Ground state of 3 logarithmic charges on the interval (−1, 3) beside 3 fixed charges

3 classical unit charges move on the interval (−1, 3), with the pair energy −ln|x − x′|. Each also has the energy U(x) = −5 ln|x + 1| − ln|x| − 2 ln|x − 3|, from a charge 5 fixed at −1, a charge 1 fixed at 0 and a charge 2 fixed at 3. Find the lowest energy E₀, and how many charges lie on each side of 0.

Bounds, including the cost of any other n, are rounded outwards (lower ones down, upper ones up). Gaps come from the printed bounds.

With the order fixed, and the number n of charges left of 0, every term is convex, so the energy lies above its tangent plane and a stationary point is that sector's minimum. Following Stieltjes, let y = Π(x − x_i). The force on x_i from the other mobile charges is y″/(2y′), and must equal U′ = −5/(x + 1) − 1/x − 2/(x − 3). So (x³ − 2x² − 3x)y″ + (16x² − 30x − 6)y′ vanishes at all 3 zeros of y, and is a multiple of y. The leading power fixes the factor as 54x + λ, with λ still free.

Moving 54xy to the left leaves a tridiagonal eigenvalue problem for λ:
1 ↦ −54x
x ↦ −38x² − 30x − 6
x² ↦ −20x³ − 64x² − 18x
x³ ↦ −102x³ − 36x²
The leading minors of λ minus this matrix, by the three-term recursion, are
λ
λ² + 30λ − 324
λ³ + 94λ² + 912λ − 20736
λ⁴ + 196λ³ + 9780λ² + 50688λ − 1881792

The last has 4 real roots. Each gives a y with a different n, as isolating its zeros in interval arithmetic shows, so every sector is covered. Σx and E use the unrounded zeros.
λ | Σx | zeros | n | E, at least
−117.753 | −0.788 | −0.473, −0.24, −0.075 | 3 | 6.8228
−66 | 1.8 | −0.361, −0.115, 2.276 | 2 | −5.2137
−22.846 | 3.958 | −0.208, 1.72, 2.446 | 1 | −12.8461
10.599 | 5.63 | 1.173, 1.93, 2.527 | 0 | −16.654093
Each sector attains its E, so −16.654093 ≤ E₀ ≤ −16.654092, with n = 0. Any other n costs at least 3.8 more. For n = 0, y ≈ x³ − 5.630x² + 10.10x − 5.720.

Cluster bounds, for comparison. Averaging over all subsets of m charges, E is 6/(m(m − 1)) times the mean energy of a subset in the weaker field tU, with t = (m − 1)/2. The same equation gives a subset's minimum. The last column is the gap per pair, relative to the unit coupling.
m | t | best positions | minimum | factor | lower bound | gap
2 | 1/2 | 1.306, 2.446 | −5.83006 | 3 | −17.491 | 28%